Confining the equilibrium size of ²Σ⁺ in three electrons on charges 3/2, 1/2 and 1 (line)

Three electrons move in the continuum around fixed point charges: X(1), X(2) and X(3) lie on a line in that order, with spacing R. In atomic units Ĥ = h₁ + h₂ + h₃ + 1/r₁₂ + 1/r₁₃ + 1/r₂₃ + C/R, with h = −∇²/2 − (3/2)/r_X(1) − (1/2)/r_X(2) − 1/r_X(3). Here C/R is the centres' exact repulsion, so C is (1/2)/1 + (3/4)/1 + (3/2)/2 = 2. The point group is C∞v, of whose rotations about the z axis only multiples of 45° are used to sort the states. E(R) is the lowest level in ²Σ⁺ (totally symmetric). Where is its minimum, with the shape held fixed?

Bounds are rounded outwards (lower ones down, upper ones up), and each chord's constant term comes from its rounded slope. Gaps and the percentage come from the printed numbers, and the gaps are rounded up.

At each size, h is replaced by certified lower bounds on its levels, and 1/r₁₂ by the smaller (Q r₁₂ Q)⁻¹ on a set Q of orbital pairs. That is Bazley's lower bound on E, and it also gives a ρ below the next level. A normalized ψ of K correlated Gaussians gives the upper bound λ, with residual r = (Ĥ − λ)ψ. For a shift c that makes Ĥ + c positive, (Ĥ − E)(Ĥ − ρ)/(Ĥ + c) ≥ 0. This weighted form of Temple's inequality puts E within the gap μ(ρ + c)/(ρ − λ) of λ, for a certified μ ≥ ⟨r|(Ĥ + c)⁻¹|r⟩, rounded up far enough to cover the rounding of λ. An uncertified scan with a small basis locates the well and guides the choice of sizes. At R = 1.93, where ρ = −1.855 and c = 9.264:

K | λ | weighted gap
16 | −2.076 | 0.0203·7.409/0.221 ≤ 0.681
32 | −2.084 | 0.00893·7.409/0.229 ≤ 0.289
64 | −2.0878 | 0.00261·7.409/0.2328 ≤ 0.0831
128 | −2.0887 | 0.000688·7.409/0.2337 ≤ 0.0219
256 | −2.08901 | 0.000138·7.409/0.23401 ≤ 0.00437

The well's lowest upper bound is U = −2.08901, at R = 1.93. Other sizes, each with its own c, can do with fewer Gaussians where they lie well above that:

R | Bazley | ρ | K | λ | weighted gap | best lower bound L | seconds
0.5 | −1.0836 | −1.084 | 16 | −0.965 | no bound | −1.0836 | 18
1.05 | −1.9957 | −1.826 | 256 | −1.9475 | 0.000333·7.47/0.1215 ≤ 0.0205 | −1.9680 | 150
1.42 | −2.1137 | −1.873 | 256 | −2.06155 | 0.000221·7.319/0.18855 ≤ 0.00858 | −2.07013 | 150
1.6 | −2.1252 | −1.861 | 256 | −2.08012 | 0.000190·7.189/0.21912 ≤ 0.00624 | −2.08636 | 150
1.93 | −2.1289 | −1.855 | 256 | −2.08901 | 0.000138·7.409/0.23401 ≤ 0.00437 | −2.09338 | 150
2.35 | −2.1250 | −1.880 | 256 | −2.08112 | 9.53×10⁻⁵·7.269/0.20112 ≤ 0.00345 | −2.08457 | 140
2.6 | −2.1138 | −1.872 | 256 | −2.07322 | 7.63×10⁻⁵·7.359/0.20122 ≤ 0.00280 | −2.07602 | 150
3.1 | −2.0961 | −1.860 | 256 | −2.05690 | 5.20×10⁻⁵·7.495/0.19690 ≤ 0.00198 | −2.05888 | 150
4 | −2.0793 | −1.848 | 128 | −2.03375 | 0.000133·7.652/0.18575 ≤ 0.00548 | −2.03923 | 40
5.5 | −2.0593 | −1.811 | 128 | −2.01246 | 5.72×10⁻⁵·7.826/0.20146 ≤ 0.00223 | −2.01469 | 42
7.8 | −2.0465 | −1.836 | 64 | −1.99760 | 0.000200·7.908/0.16160 ≤ 0.00979 | −2.00739 | 29

Scaling lengths by R turns R²Ĥ into a kinetic energy plus R times a fixed potential, so R²E is concave and lies above its chords. Between sizes a and b, R²(E − U) is therefore at least its own chord less |U|(R − a)(b − R). Give each size with L > U the reach w = R√((L − U)/|U|), rounded down. By Cauchy–Schwarz, E stays above U between two sizes whose reaches add up to more than the step between them:

R | L − U | w | w + next w, against the step
0.5 | 1.00541 | 0.346 | 0.598 > 0.55
1.05 | 0.12101 | 0.252 | 0.386 > 0.37
1.42 | 0.01888 | 0.134 | 0.1909 > 0.18
1.6 | 0.00265 | 0.0569 | —
1.93 | −0.00437 | no reach | —
2.35 | 0.00444 | 0.108 | 0.313 > 0.25
2.6 | 0.01299 | 0.205 | 0.577 > 0.5
3.1 | 0.03013 | 0.372 | 0.989 > 0.9
4 | 0.04978 | 0.617 | 1.647 > 1.5
5.5 | 0.07432 | 1.03 | 2.57 > 2.3
7.8 | 0.08162 | 1.54 | —

For small R, uniting the centres and dropping the electrons' repulsion (each at least a 1s level, charge 3) gives E ≥ −13.5 + 2/R, which is at least 6.50 up to R = 0.1. Its reach there is 0.202, and 0.548 > 0.4 joins it to R = 0.5. Over R ≤ 7.8, then, E is lowest between R = 1.6 and 2.35 (±19%), which proves a local minimum. The chords there, rounded down to R²E ≥ 6.56946 − 7.44409R and 9.27096 − 8.84383R, keep E above −2.1088 and −2.1091, so that minimum is in [−2.1091, −2.08901]. Reaching R = 7.8 from there costs at least 0.08162. Bazley's bounds alone first exceed U at R = 1.05 and 4, going outwards.